Casimir bounds for spins 1/2 and 1 on a ring of 4 with a dangling site on each vertex

Sites 1, 2, 3, 4 have spin s = 1/2; sites 5, 6, 7, 8 have spin s = 1. H = Σ J Sᵢ·Sⱼ over 8 bonds:
J = 4 on 1–5, 2–6, 3–7, 4–8
J = 1 on 1–2, 1–4, 2–3, 3–4
Bound E₀, the lowest of its 1296 energies, by splitting H into solvable pieces.

Bounds are rounded outwards (lower ones down, upper ones up). Gaps, the slack and its shares come from the printed numbers.

If H is a sum of pieces, E₀ is at least the sum of their lowest eigenvalues. S(A) sums the spins on the sites A, so S(A)² = Σ s(s+1) + 2Σ Sᵢ·Sⱼ. Two such spins of sizes a and b, coupled to c (written a ⊗ b → c), have S(A)·S(B) = [c(c+1) − a(a+1) − b(b+1)]/2. Images are under the 8 symmetries generated by (2 4)(6 8) and (1 2)(3 4)(5 6)(7 8).

Minimizing each bond, E₀ ≥ −4×(1/2)×(1/2 + 1) − 4×4×(1/2)×(1 + 1) = −19. That would need S₁·S(2,4,5) = −2×0.75 − 1 = −2.5, below its minimum −1.5.

A star is a site with some of its neighbours. A linear program shares the couplings among stars:
  0.5 S₁·S(2,5) ≥ −0.5×(1/2)×(3/2 + 1) = −0.625 [8 images]
  3 S₁·S₅ ≥ −3×(1/2)×(1 + 1) = −3; likewise S₂·S₆, S₃·S₇ and S₄·S₈
Pairs in several pieces get their full J: 2×0.5 = 1 on 1–2; 3 + 2×0.5 = 4 on 1–5 (and pairs equivalent by symmetry). So E₀ ≥ −8×0.625 − 4×3 = −17. Bicliques such as S(1,3)·S(2,4) gain nothing.

Any state's mean energy bounds E₀ from above. A collinear state with 2, 4, 5, 7 down satisfies every bond and gives −4×2 − 4×0.25 = −9. In a coupled state Sᵢ acts as gᵢS(A) (projection theorem), with g = 1 at first. Joining A to B adds the energy K times the product S(A)·S(B), where K = Σ J gᵢgⱼ over the bonds between them:
  S₁ with S₅, 1/2 ⊗ 1 → 1/2: product (0.75 − 0.75 − 2)/2 = −1, K = 4, energy −4; g scales by (0.75 − 1)/0.75 = −1/3 and 4/3.
  S₄ with S₈, 1/2 ⊗ 1 → 1/2: product (0.75 − 0.75 − 2)/2 = −1, K = 4, energy −4; g scales by (0.75 − 1)/0.75 = −1/3 and 4/3.
  S₃ with S₇, 1/2 ⊗ 1 → 1/2: product (0.75 − 0.75 − 2)/2 = −1, K = 4, energy −4; g scales by (0.75 − 1)/0.75 = −1/3 and 4/3.
  S₂ with S₆, 1/2 ⊗ 1 → 1/2: product (0.75 − 0.75 − 2)/2 = −1, K = 4, energy −4; g scales by (0.75 − 1)/0.75 = −1/3 and 4/3.
  S(2,6) with S(4,8), 1/2 ⊗ 1/2 → 1: product (2 − 0.75 − 0.75)/2 = 0.25, K = 0, energy 0; g scales by 1/2 and 1/2.
  S(2,4,6,8) with S(3,7), 1 ⊗ 1/2 → 1/2: product (0.75 − 2 − 0.75)/2 = −1, K = 2×1×(−1/3)×(−1/6) = 1/9, energy −1/9; g scales by (2 − 1)/0.75 = 4/3 and −1/3.
  S(1,5) with S(2,3,4,6,7,8), 1/2 ⊗ 1/2 → 0: product (0 − 0.75 − 0.75)/2 = −0.75, K = 2×1×(−1/3)×(−2/9) = 4/27, energy −1/9.
So E₀ ≤ −4×4 − 2×1/9 = −146/9, with S = 0.

method | certified E₀ | relative gap to −16.3074
8 bonds | ≥ −19.000 | 17%
+ 16 stars | ≥ −17.000 | 4.2%
+ 1 biclique | ≥ −17.000 | 4.2%
+ mixtures of S(A)², S(B)², S(A)·S(B) (<0.1 s) | ≥ −17.000 | 4.2%
SDP, ⟨O†O⟩ ≥ 0 for O linear in the spins (7 moments, <0.1 s) | ≥ −22.596 | 39%
SDP, O quadratic (60 moments, <0.1 s) | ≥ −16.3111 | 0.023%
collinear | ≤ −9.000 | 45%
coupled | ≤ −16.222 | 0.52%
diagonalization (blocks ≤ 76, <0.1 s) | −16.3075 to −16.3074 | 0

Uncertified ⟨Sᵢ·Sⱼ⟩, averaged over images, in the ground state (coupled state in brackets): −0.099 (−0.056) on 1–2, −0.995 (−1.000) on 1–5. The last split's slack, −16.3074 + 17 = 0.6926, divides among its pieces by how far their means in that state (from unrounded correlations) exceed their minima:
piece | mean | minimum | share with images
0.5 S₁·S(2,5) | −0.5467 | −0.625 | 90%
3 S₁·S₅ | −2.9835 | −3 | 10%

Diagonalization finds S = 0 for the ground state. It puts other total spins, led by 1, above −16.198, so at least 0.1094 higher.